Ground-state bootstrap of a triangle of double wells

On the whole of ℝ³, with ħ = 1, H = 0.5p_x² + 0.25p_y² + 0.5p_z² + V and
  V = −2(x² + y² + z²) + (x⁴ + y⁴ + z⁴) + 0.5[(x − y)⁴ + (x − z)⁴ + (y − z)⁴].
Bound the ground energy E₀ on both sides.

Bounds, including derived ones, are rounded outwards (lower ones down, upper ones up). Widths and growth factors come from the printed numbers, and keep two significant digits.

Expanded, V = 2x⁴ − 2x³y − 2x³z + 3x²y² + 3x²z² − 2xy³ − 2xz³ + 2y⁴ − 2y³z + 3y²z² − 2yz³ + 2z⁴ − 2x² − 2y² − 2z². The ground state is invariant under (x, y, z) → (−x, −y, −z) and (x, z) → (z, x). The partial derivatives of V are
  V_x = 8x³ − 6x²y − 6x²z + 6xy² + 6xz² − 2y³ − 2z³ − 4x
  V_y = −2x³ + 6x²y − 6xy² + 8y³ − 6y²z + 6yz² − 2z³ − 4y
  V_z = −2x³ + 6x²z − 6xz² − 2y³ + 6y²z − 6yz² + 8z³ − 4z
Stationarity, ⟨[H, O]⟩ = 0, gives
  O = xp_x: ⟨p_x²⟩ = 8⟨x⁴⟩ − 6⟨x³y⟩ − 6⟨x³z⟩ + 6⟨x²y²⟩ + 6⟨x²z²⟩ − 2⟨xy³⟩ − 2⟨xz³⟩ − 4⟨x²⟩
  O = yp_y: ⟨p_y²⟩ = −4⟨x³y⟩ + 12⟨x²y²⟩ − 12⟨xy³⟩ + 16⟨y⁴⟩ − 12⟨y³z⟩ + 12⟨y²z²⟩ − 4⟨yz³⟩ − 8⟨y²⟩
  O = 0.5xp_y − yp_x: −⟨x⁴⟩ − 5⟨x³y⟩ + 3⟨x²y²⟩ + 6⟨x²yz⟩ − 2⟨xy³⟩ − 3⟨xy²z⟩ − 3⟨xyz²⟩ − ⟨xz³⟩ + 2⟨y⁴⟩ + 2⟨yz³⟩ + 2⟨xy⟩ = 0
  O = 2yp_z − zp_y: −4⟨x³y⟩ + 2⟨x³z⟩ + 6⟨x²yz⟩ + 6⟨xy²z⟩ − 12⟨xyz²⟩ − 4⟨y⁴⟩ + 4⟨y³z⟩ − 6⟨y²z²⟩ + 10⟨yz³⟩ + 2⟨z⁴⟩ − 4⟨yz⟩ = 0
So E₀ = ⟨ε⟩, with ε = 6x⁴ − 6x³y − 6x³z + 9x²y² + 9x²z² − 6xy³ − 6xz³ + 6y⁴ − 6y³z + 9y²z² − 6yz³ + 6z⁴ − 4x² − 4y² − 4z².

Every state has ⟨O†O⟩ ≥ 0, and the ground state also has ⟨O†[H, O]⟩ ≥ 0, as O cannot lower its energy. For O = ∂_x + W, with a polynomial W, these are ⟨P⟩ ≥ 0 and ⟨N⟩ ≥ 0, where
  P = xV_x + W² − W_x, N = ½V_xx − 2WV_x + 0.5W_x² + 0.25W_y² + 0.5W_z², and likewise in the other variables, with their own ⟨p²⟩ from above as the first term of P.

From below:
  O = ∂_x + 1.8x − 0.9y − 0.7z: P₁ = 8x⁴ − 6x³y − 6x³z + 6x²y² + 6x²z² − 2xy³ − 2xz³ − 0.76x² − 3.24xy − 2.52xz + 0.81y² + 1.26yz + 0.49z² − 1.8
  O = ∂_y − 0.9x + 2.1y − 0.9z: P₂ = −4x³y + 12x²y² − 12xy³ + 16y⁴ − 12y³z + 12y²z² − 4yz³ + 0.81x² − 3.78xy + 1.62xz − 3.59y² − 3.78yz + 0.81z² − 2.1
  O = ∂_z − 0.7x − 0.9y + 1.8z: P₃ = −2x³z + 6x²z² − 6xz³ − 2y³z + 6y²z² − 6yz³ + 8z⁴ + 0.49x² + 1.26xy − 2.52xz + 0.81y² − 3.24yz − 0.76z² − 1.8
  ε − 0.5P₁ − 0.25P₂ − 0.5P₃ = 2x⁴ − 2x³y − 2x³z + 3x²y² + 3x²z² − 2xy³ − 2xz³ + 2y⁴ − 2y³z + 3y²z² − 2yz³ + 2z⁴ − 4.0675x² + 1.935xy + 2.115xz − 3.9125y² + 1.935yz − 4.0675z² + 2.325
This equals −0.8 + vᵀGv, where the positive pivots of G's Gaussian elimination show that it is a sum of squares:
  v = (z², yz, y², xz, xy, x², 1), G = [2, −1, 0.98, −1, 0.01, 0.99, −2.03375; −1, 1.04, −1, −0.01, 0, 0.01, 0.9675; 0.98, −1, 2, 0, −1, 0.98, −1.95625; −1, −0.01, 0, 1.02, −0.01, −1, 1.0575; 0.01, 0, −1, −0.01, 1.04, −1, 0.9675; 0.99, 0.01, 0.98, −1, −1, 2, −2.03375; −2.03375, 0.9675, −1.95625, 1.0575, 0.9675, −2.03375, 3.125], pivots ≈ 2.0, 0.54, 1.0, 0.038, 0.075, 0.036, 0.051
Hence E₀ ≥ −0.8.

From above:
  O = ∂_x + 2.9x − 0.2y − 0.3z: N₄ = −46.4x⁴ + 38x³y + 39.6x³z − 37.2x²y² − 6x²yz − 38.4x²z² + 14xy³ + 3.6xy²z + 2.4xyz² + 15.2xz³ − 0.8y⁴ − 1.2y³z − 0.8yz³ − 1.2z⁴ + 35.2x² − 7.6xy − 8.4xz + 3y² + 3z² + 2.26
  O = ∂_y − 0.2x + 3.5y − 0.2z: N₅ = −0.8x⁴ + 16.4x³y − 0.8x³z − 44.4x²y² + 2.4x²yz + 45.2xy³ − 4.8xy²z + 2.4xyz² − 0.8xz³ − 56y⁴ + 45.2y³z − 44.4y²z² + 16.4yz³ − 0.8z⁴ + 3x² − 7.6xy + 40y² − 7.6yz + 3z² + 1.1025
  O = ∂_z − 0.3x − 0.2y + 2.9z: N₆ = −1.2x⁴ − 0.8x³y + 15.2x³z + 2.4x²yz − 38.4x²z² − 1.2xy³ + 3.6xy²z − 6xyz² + 39.6xz³ − 0.8y⁴ + 14y³z − 37.2y²z² + 38yz³ − 46.4z⁴ + 3x² − 8.4xz + 3y² − 7.6yz + 35.2z² + 2.26
  −ε − 0.153N₄ − 0.133N₅ − 0.153N₆ = 1.3892x⁴ − 1.8728x³y − 2.278x³z + 2.5968x²y² + 0.2316x²yz + 2.7504x²z² − 1.97xy³ − 0.4632xy²z + 0.2316xyz² − 2.278xz³ + 1.6928y⁴ − 1.97y³z + 2.5968y²z² − 1.8728yz³ + 1.3892z⁴ − 2.2436x² + 2.1736xy + 2.5704xz − 2.238y² + 2.1736yz − 2.2436z² − 0.8381925
This equals −2.15 + vᵀGv:
  v = (z², yz, y², xz, xy, x², 1), G = [1.3892, −0.9364, 0.81, −1.139, −0.98, 0.71, −1.1218; −0.9364, 0.9768, −0.985, 1.0958, 0.92, −0.98, 1.0868; 0.81, −0.985, 1.6928, −1.1516, −0.985, 0.81, −1.119; −1.139, 1.0958, −1.1516, 1.3304, 1.0958, −1.139, 1.2852; −0.98, 0.92, −0.985, 1.0958, 0.9768, −0.9364, 1.0868; 0.71, −0.98, 0.81, −1.139, −0.9364, 1.3892, −1.1218; −1.1218, 1.0868, −1.119, 1.2852, 1.0868, −1.1218, 1.3118075], pivots ≈ 1.4, 0.35, 0.66, 0.078, 0.062, 0.041, 0.051
Hence E₀ ≤ 2.15.

Give weight 1 to x, y and z and weight 2 to each momentum. Both conditions, for all O up to a total weight, and stationarity, for products of two such O, form a semidefinite program in the moments. Its least and greatest ⟨H⟩ bound E₀, and its duals are checked exactly. The width between the bounds is relative to the zero-point energy, E₀ − min V ≈ 3.56.

constraints | free moments | lower | upper | width | seconds
⟨V⟩ with position moments only | 13 | −3.0001 | none | — | 0.04
weight 2, without ⟨O†[H, O]⟩ ≥ 0 | 12 | −0.73 | none | — | 0.04
weight 2 (13 operators) | 12 | −0.73 | 1.73 | 0.69 | 0.08
weight 3 (32 operators) | 32 | 0.472 | 0.99 | 0.15 | 0.2
weight 4 (71 operators) | 65 | 0.5556 | 0.653 | 0.027 | 1
weight 5 (140 operators) | 129 | 0.559255 | 0.573 | 0.0039 | 10
weight 6 (259 operators) | 225 | 0.5593454 | 0.559421 | 2.1×10⁻⁵ | 120

Trial states give E₀ ≤ 0.76 (Hartree product) and E₀ ≤ 0.5593493 (24 oscillator states a variable). The bootstrap's upper bound passes the first at weight 4.

With constraints left out at weight 4, each bound's distance from the opposite end of the best interval, [0.5593454, 0.5593493], grows by the factor in brackets:

restriction | lower | upper
no product of two momenta | 0.540 (×5.2) | 0.67 (×1.2)
no O above weight 2 mixes variables | 0.31 (×67) | 1.15 (×6.3)
⟨O†O⟩ only without momenta | −0.02 (×150) | 0.85 (×3.1)
no O of weight 4 acts on x or z | 0.493 (×18) | 0.93 (×4.0)
no O of weight 4 acts on y | 0.516 (×12) | 0.81 (×2.7)

The same constraints bound other means. The further columns are uncertified.

mean of | certified at weight 4 | a loose optimum at weight 2, without ⟨O†[H, O]⟩ ≥ 0 | Hartree product state
x² | [0.53, 0.66] | 0.85 | 0.68
y² | [0.50, 0.66] | 0.78 | 0.69
xy | [0.35, 0.51] | 0.64 | 0.53
xz | [0.34, 0.48] | 0.65 | 0.50
x⁴ | [0.62, 0.83] | 0.89 | 0.86
p_x² | [1.10, 1.29] | 0.90 | 1.39

The covariance of x and y is in [0.35, 0.51], so they are correlated. O = 0.57x + y + 0.57z + 0.03x³ − 0.22x²y − 0.06x²z − 0.06xz² − 0.22yz² + 0.03z³ has zero mean, ⟨O[H, O]⟩ ≤ 0.3597 and ⟨O²⟩ ≥ 1.2853, so E₁ − E₀ ≤ 0.280 (diagonalization gives 0.180). The variance of y is at least 0.5, so the dipole sum rule makes its polarizability at least 8 × 0.5² ≥ 2.000.